Pairing of 4 active neutrons in orbits of a spherical Nilsson potential: quasi-spin bounds

Above a frozen core, the model keeps seven levels (1d5/2, 0g7/2, 2s1/2, 1d3/2, 0h11/2, 1f7/2, 0h9/2) at ε = 0, 1, 2, 2.4, 3.5, 7.5, 8.8 MeV, with room for Ω = 3, 4, 1, 2, 6, 4, 5 time-reversed pairs. All 4 neutrons are paired (seniority 0). With p_j pairs in level j, and S₊ = Σ S_j₊ creating a pair in any state,
H = 2 p₂ + 4 p₃ + 4.8 p₄ + 7 p₅ + 15 p₆ + 17.6 p₇ − G S₊S₋, G = 2 MeV.
Bound the lowest energy E in this sector.

Bounds are rounded outwards (lower ones down, upper ones up), and the terms that go into them to the safe side. Gaps come from the printed numbers, unless stated otherwise.

The levels are quasi-spins 3/2, 2, 1/2, 1, 3, 2, 5/2, with S_j₊S_j₋ = p_j(Ω_j − p_j + 1). The Fermi sea p = (2, 0, 0, 0, 0, 0, 0) gives E ≤ 0 − 2·(2·2) = −8. The total quasi-spin is ≤ 25/2, so its Casimir gives S₊S₋ ≤ 2·24 = 48 and E ≥ 0 − 2·48 = −96. The state φ that attains 48 fills each level to 2/25, and has energy (2/25)·211.6 − 96 ≤ −79.0.

Cauchy–Schwarz. With weights w = 0.1418, 0.1805, 0.0432, 0.0849, 0.2431, 0.1396, 0.1669 of sum 1, S₊S₋ ≤ Σ S_j₊S_j₋/w_j, so H ≥ Σ f_j(p_j) with convex f_j:
f₁ = −(2/0.1418) p(4 − p), increments −42.3, −14.1, 14.1
f₂ = 2 p − (2/0.1805) p(5 − p), increments −42.3, −20.2, 2.0, 24.2
f₃ = 4 p − (2/0.0432) p(2 − p), increments −42.3
f₄ = 4.8 p − (2/0.0849) p(3 − p), increments −42.3, 4.8
f₅ = 7 p − (2/0.2431) p(7 − p), increments −42.4, −25.9, −9.5, 7.0, 23.5, 39.9
f₆ = 15 p − (2/0.1396) p(5 − p), increments −42.3, −13.7, 15.0, 43.7
f₇ = 17.6 p − (2/0.1669) p(6 − p), increments −42.3, −18.3, 5.6, 29.6, 53.5
The 2 smallest increments end at −42.3 (next: −42.3) and give p = (0, 1, 0, 0, 1, 0, 0), so E ≥ 0 − 42.33 + 0 + 0 − 42.37 + 0 + 0 ≥ −84.70.

Cooper pairs as bosons. Since p_j ≥ S_j₊S_j₋/Ω_j, Cauchy–Schwarz shows that each pair has at least the energy z, for any z < 0 with G Σ Ω_j/(2ε_j − z) ≤ 1. At z = −42.33 that sum is 2·(3/42.33 + 4/44.33 + 1/46.33 + 2/47.13 + 6/49.33 + 4/57.33 + 5/59.93) < 1, so E ≥ 2·(−42.33) ≥ −84.66.

Schur complement. The state φ draws 2 of 25 places without replacement, so its energy variance is (2·23/24)·[2820.88/25 − (211.6/25)²] ≤ 78.959. Orthogonal to φ the quasi-spin is ≤ 23/2, so S₊S₋ ≤ 1·23 and H ≥ 0 − 2·23 = −46. The lower root of (−79.072 − E)(−46 − E) = 78.959 gives E ≥ −81.31.

Barta. No off-diagonal element of H is positive, so E is at least the least local energy Hψ/ψ of any ψ > 0. With the amplitude Π x_j^p_j on each placement of the 2 pairs, Hψ/ψ = Σ 2ε_j p_j − G[2 + (Σ p_j/x_j)(Σ (Ω_j − p_j) x_j)]. For x = 1, 0.95488, 0.91364, 0.89814, 0.85809, 0.73834, 0.7063, the five lowest of the 27 fillings p and the highest are
(0, 0, 0, 2, 0, 0, 0): 9.6 − 2·(2 + 2.226825·19.36656) ≥ −80.652
(0, 0, 0, 0, 0, 0, 2): 35.2 − 2·(2 + 2.83166·19.75024) ≥ −80.652
(0, 0, 1, 1, 0, 0, 0): 8.8 − 2·(2 + 2.20794·19.35106) ≥ −80.652
(2, 0, 0, 0, 0, 0, 0): 0 − 2·(2 + 2·19.16284) ≥ −80.652
(0, 2, 0, 0, 0, 0, 0): 4 − 2·(2 + 2.09451·19.25308) ≥ −80.652
(1, 0, 0, 0, 0, 0, 1): 17.6 − 2·(2 + 2.41583·19.45654) ≥ −80.408
So E ≥ −80.652.

The projected BCS state (S₁₊ + 0.96 S₂₊ + 0.91 S₃₊ + 0.9 S₄₊ + 0.86 S₅₊ + 0.74 S₆₊ + 0.71 S₇₊)²|0⟩/2! has a squared norm of about 160, the t² coefficient of (1 + t)³ (1 + 0.9216 t)⁴ (1 + 0.8281 t) (1 + 0.81 t)² (1 + 0.7396 t)⁶ (1 + 0.5476 t)⁴ (1 + 0.5041 t)⁵. It has ⟨p⟩ ≈ 0.324, 0.400, 0.0903, 0.177, 0.486, 0.243, 0.280 and, from unrounded values, Σ 2ε_j⟨p_j⟩ ≤ 13.9826 and ⟨S₊S₋⟩ ≥ 47.2865, so E ≤ 13.9826 − 2·47.2865 ≤ −80.590. Barta's least and greatest local energies Hψ/ψ for a converged ψ > 0 (27 components, 20 ms) give −80.592 ≤ E ≤ −80.591, with ⟨p⟩ ≈ 0.325, 0.398, 0.0915, 0.177, 0.487, 0.243, 0.278. That upper bound is a gain of 72.591 MeV on the sea, of which this projected state misses 0.0014%.

The column G = 2 gives the gap from each lower bound above to −80.591, as a share of that gain. The other two use their own gains, and retuned, unrounded bounds.
method | G = 0.5 | G = 2 | G = 8 | time
Casimir | 114% | 21% | 4.9% | <1 ms
Cauchy–Schwarz | 11% | 5.7% | 4.8% | 40 ms
bosons | 11% | 5.6% | 3.9% | 0.2 s
Schur | 60% | 0.99% | 0.012% | <1 ms
Barta | 1.5% | 0.084% | 0.0050% | 40 ms